Hydrogen in a lens-shaped cavity and an electric field

Hard paraboloids keep an electron to r + z < 8 and r − z < 12, with H = −½∇² − 1/r + 0.05z, in atomic units. Enclose E, the lowest level with L_z = 1, in the 3D continuum.

Bounds are rounded outwards (lower ones down, upper ones up), as are the least and greatest ratios before they are added. Gaps come from the printed numbers.

The cavity runs from z = −6 to 4, so the free atom gives E ≥ −0.125 − 0.3.

With ξ = r + z, η = r − z and ψ = (x + iy) f(ξ)g(η), r(H − ε)ψ/ψ = α(ξ) + β(η) − 1, where
  αf = −ξf″ − 2f′ + (0.0125ξ² − ½εξ)f,
  βg = −ηg″ − 2g′ + (−0.0125η² − ½εη)g.
For positive f and g that vanish at the wall, min α + min β ≥ 1 proves E ≥ ε, and max α + max β ≤ 1 proves E ≤ ε, since (H − ε)ψ/ψ then has one sign (Barta). Put ξ = 8t in f and η = 12t in g, with derivatives in t from now on. When a quotient's numerator and denominator are expanded in t^j(1 − t)^(n − j), it is a weighted mean of the ratios of their coefficients.

At ε = −0.16:
  αf = −0.125t f″ − 0.25f′ + (0.64t + 0.8t²)f, and a finite α needs f″(1) = −2f′(1),
  f = (1 − t)(5 − 9t + 7t² − 2t³) = 5 − 14t + 16t² − 9t³ + 2t⁴,
  α = (3.5 − 5.3t + 3.24t² − 2.72t³ + 4.32t⁴ − 1.6t⁵)/(5 − 9t + 7t² − 2t³),
  with ratios 3.5/5 ≈ 0.700, 12.2/16 ≈ 0.763, 17.04/21 ≈ 0.811, 10.2/15 ≈ 0.680, 4.9/6 ≈ 0.817, 1.44/1 ≈ 1.440.
  3βg = −0.25t g″ − 0.5g′ + (2.88t − 5.4t²)g, and a finite β needs g″(1) = −2g′(1),
  g = (1 − t)(3 − 3t + 6t² − 6t³ + 4t⁴ − 3t⁵ + t⁶) = 3 − 6t + 9t² − 12t³ + 10t⁴ − 7t⁵ + 4t⁶ − t⁷,
  β = (3 − 1.86t + 0.66t² + 8.98t³ − 21.68t⁴ + 29.92t⁵ − 30.24t⁶ + 19.08t⁷ − 5.4t⁸)/[3(3 − 3t + 6t² − 6t³ + 4t⁴ − 3t⁵ + t⁶)],
  with ratios 3/9 ≈ 0.333, 22.14/63 ≈ 0.351, 71.64/207 ≈ 0.346, 141.88/405 ≈ 0.350, 178.02/507 ≈ 0.351, 149.1/408 ≈ 0.365, 74.08/201 ≈ 0.369, 21.48/54 ≈ 0.398, 2.46/6 ≈ 0.410.
Since 0.68 + 0.33 > 1, E ≥ −0.16.

At ε = −0.1:
  αf = −0.125t f″ − 0.25f′ + (0.4t + 0.8t²)f,
  f = (1 − t)(6 − 11t + 8t² − 2t³) = 6 − 17t + 19t² − 10t³ + 2t⁴,
  α = (4.25 − 7.6t + 5.4t² − 5.6t³ + 5.6t⁴ − 1.6t⁵)/(6 − 11t + 8t² − 2t³),
  with ratios 4.25/6 ≈ 0.708, 13.65/19 ≈ 0.718, 17.5/24 ≈ 0.729, 7.5/16 ≈ 0.469, 1.45/6 ≈ 0.242, 0.45/1 ≈ 0.450.
  βg = −(1/12)t g″ − (1/6)g′ + (0.6t − 1.8t²)g,
  g = (1 − t)(3 + 2t² + t³ − 5t⁴ + 2t⁵) = 3 − 3t + 2t² − t³ − 6t⁴ + 7t⁵ − 2t⁶,
  β = (0.5 + 1.3t − 4.9t² + 11.7t³ − 10t⁴ − 4.8t⁵ + 10.2t⁶ − 3.6t⁷)/(3 + 2t² + t³ − 5t⁴ + 2t⁵),
  with ratios 0.5/3 ≈ 0.167, 4.8/21 ≈ 0.229, 13.4/65 ≈ 0.206, 24.2/116 ≈ 0.209, 31.3/124 ≈ 0.252, 16.4/76 ≈ 0.216, 4.2/24 ≈ 0.175, 0.4/3 ≈ 0.133.
Since 0.73 + 0.26 < 1, E ≤ −0.1.

Polynomials fitted to flatten α and β do better, and are checked exactly. Numerical solutions guide the fits and each ε. The ranges are taken at ε ≈ E, and gaps are relative to the free level's binding 1/8. Degree 2 gave no enclosure.
degree | range of α | range of β | lower | upper | relative gap | seconds
3 | 0.31 | 0.53 | −0.58 | −0.06 | 4.2 | 0.1
4 | 0.078 | 0.095 | −0.173 | −0.106 | 0.54 | 0.1
6 | 0.0015 | 0.0075 | −0.1318 | −0.1290 | 0.022 | 0.08
8 | 1.7e-5 | 1.8e-4 | −0.130446 | −0.130386 | 4.8e-4 | 0.1
11 | 2.7e-8 | 6.5e-7 | −0.13041609 | −0.13041588 | 1.7e-6 | 0.1
15 | 1.3e-12 | 2.7e-10 | −0.130415987648 | −0.130415987564 | 6.7e-10 | 0.3
α and β approach the separation constants 0.7147 and 0.2853 (uncertified).

Varying the limit on r + z:
limit on r + z | lower | upper
5.6 | −0.09691 | −0.09690
7.2 | −0.12375 | −0.12374
8 | −0.13042 | −0.13041
11.2 | −0.13956 | −0.13955